Sum-rule bounds on the π polarizability of [CH₂CHCHCHCHOH]⁺

C₅H₇O⁺ is the planar all-trans zigzag CH₂–CH–CH–CH–CH–OH, numbered 1 to 6 in that order. Its chain bonds lie in the yz plane at ±30° to +y, with the even atoms towards +z, and all its angles are 120°, with the zigzag continued by the H on O6. It has C1–C2 = 1.36, C2–C3 = 1.43, C3–C4 = 1.39, C4–C5 = 1.39, C5–O6 = 1.29, C–H = 1.09 and O–H = 0.97 Å. Ĥ is the Coulomb Hamiltonian of 6 π electrons (38 more are frozen) in 6 orbitals: π₁² π₂² π₃² of Hartree–Fock (RHF) in cc-pVDZ, and the 3 virtual π combinations closest to the STO-3G space. Its rounded integrals define a finite-basis problem, not the continuum one. Energies are in Eh, with totals counted from E(RHF) = −268.020 Eh. The Fock levels are π₁ −0.802 (73% on O6), π₂ −0.636 (31% on C3), π₃ −0.521 (30% on C4), π₄ −0.097 (37% on C3), π₅ 0.086 and π₆ 0.203 (30% on C3). Percentages are uncertified weights of orbitals on atoms and, below, of vectors in excitations i → a of the RHF determinant (only the largest are listed).

ψ is the lowest of 175 ¹A′ states (in Cs). An excited state n, at ω above it, has strength s = |⟨n|Y|ψ⟩|², where Y sums the electrons' coordinates. Bound α_yy = 2Σs/ω, and likewise α_zz, in atomic units, from the sums m_k = Σsωᵏ, which are expectation values in ψ, and a sharp floor under ω. Bounds are rounded outwards. Widths are taken from the printed bounds; other table entries, intermediate steps and diagnostics use unrounded values.

Y takes ψ into 174 excited ¹A′ states, as 82% π₃ → π₄. The lowest (82% π₃ → π₄) has ω ≥ Δ = 0.214. Both ψ and Δ come from an untimed diagonalization, and are then verified. The sums are m₀ = 10.2208, m₁ = 2.41953, m₂ = 0.649656 and m₃ = 0.222277. Putting every ω at Δ gives Unsöld's α_yy ≤ 2m₀/Δ = 20.442/0.214 ≈ 95.6. The mean is a₁ = m₁/m₀ = 0.23673, so by convexity α_yy ≥ 20.442/0.23673 ≈ 86.3. With the variance b₁² = m₂/m₀ − a₁² ≈ 0.007523, the worst case is a 2×2 matrix with elements a₁, b₁ and a* that has one level at Δ. That needs a* = 0.214 + 0.007523/(0.23673 − 0.214) ≈ 0.5450, so α_yy ≤ 20.442/(0.23673 − 0.007523/0.5450) ≈ 91.7. From m₃ the true element is a₂ ≈ 0.6540, and 20.442/(0.23673 − 0.007523/0.6540) ≈ 90.76 is a lower bound again. In general the sums through m_2k fix k Lanczos steps, and α_yy = 2m₀/(a₁ − b₁²/(a₂ − b₂²/…)). As the derivatives of 1/ω alternate in sign, this is too low when cut off after a_k (Gauss), and too high when closed by the a* that puts a pole at Δ (Radau):
k | a_k | b_k | a* | α_yy ≥ | ≤ | width/middle
1 | 0.2367 | 0.08673 | 0.5450 | 86.3 | 91.7 | 6.1%
2 | 0.6540 | 0.2473 | 0.7748 | 90.76 | 91.41 | 0.71%
3 | 1.052 | 0.3843 | 0.7476 | 91.21 | 91.34 | 0.14%
4 | 1.160 | 0.4206 | 0.6431 | 91.284 | 91.312 | 0.031%

The 4 steps take 0.6 ms. At k = 2, Gauss puts the rounded strengths 9.83 at 0.219 and 0.39 at 0.671, and Radau 9.45 at 0.214, 0.72 at 0.479 and 0.06 at 0.973. The uncertified spectrum's main lines are 9.48 at 0.215 (82% π₃ → π₄), 0.234 at 0.443 (38% π₂ → π₅) and 0.104 at 0.491 (30% π₂ → π₆). Radau's pole at Δ gives 97% of its bound, and the real level 97% of α_yy. The upper side has 16% of the unrounded slack. The oscillator strengths sum to 2m₁ = 4.84, against 6 active electrons.

Z takes ψ into 174 excited ¹A′ states, as 40% π₂ → π₆, 27% π₃ → π₅ and 9.4% π₁ → π₅. The lowest (82% π₃ → π₄) has ω ≥ Δ = 0.214. Here m₀ = 1.580, so α_zz ≤ 3.160/0.214 ≈ 14.8, and then:
k | a_k | b_k | a* | α_zz ≥ | ≤ | width/middle
1 | 0.5173 | 0.1412 | 0.2797 | 6.10 | 7.09 | 15%
2 | 0.6305 | 0.2955 | 0.4629 | 6.50 | 6.70 | 3.0%
3 | 0.9285 | 0.4480 | 0.6451 | 6.581 | 6.632 | 0.77%
4 | 1.072 | 0.4446 | 0.6769 | 6.605 | 6.619 | 0.21%

By each table's last row, the difference α_yy − α_zz lies in [84.665, 84.707], and its sign is settled at k = 1. At a frequency ν < 0.214, 2/ω becomes 1/(ω − ν) + 1/(ω + ν). At k = 4, the ν² coefficient of α_yy lies in [1925.4, 1931.4], and α_yy(ν) in:
ν | k = 1 | k = 2 | k = 4
0.064 | [93.1, 100.6] | [99.1, 100.2] | [99.933, 99.992]
0.13 | [123, 145] | [139.2, 143.3] | [142.44, 142.85]
0.19 | [242, 425] | [359, 421] | [405, 418]

Changing C1–C2 from 1.36 Å, with new orbitals:
C1–C2 | Δ | m₀ | a₁ | b₁ | α_yy at k = 1 | at k = 4
1.20 Å | 0.229 | 9.169 | 0.2616 | 0.103 | [70.1, 75.7] | [75.409, 75.422]
1.50 Å | 0.200 | 11.20 | 0.2179 | 0.0808 | [102.8, 108.6] | [108.153, 108.187]
1.60 Å | 0.187 | 12.00 | 0.2050 | 0.0804 | [117.0, 124.3] | [123.567, 123.628]

So α_yy rises at each step from 1.20 Å to 1.60 Å.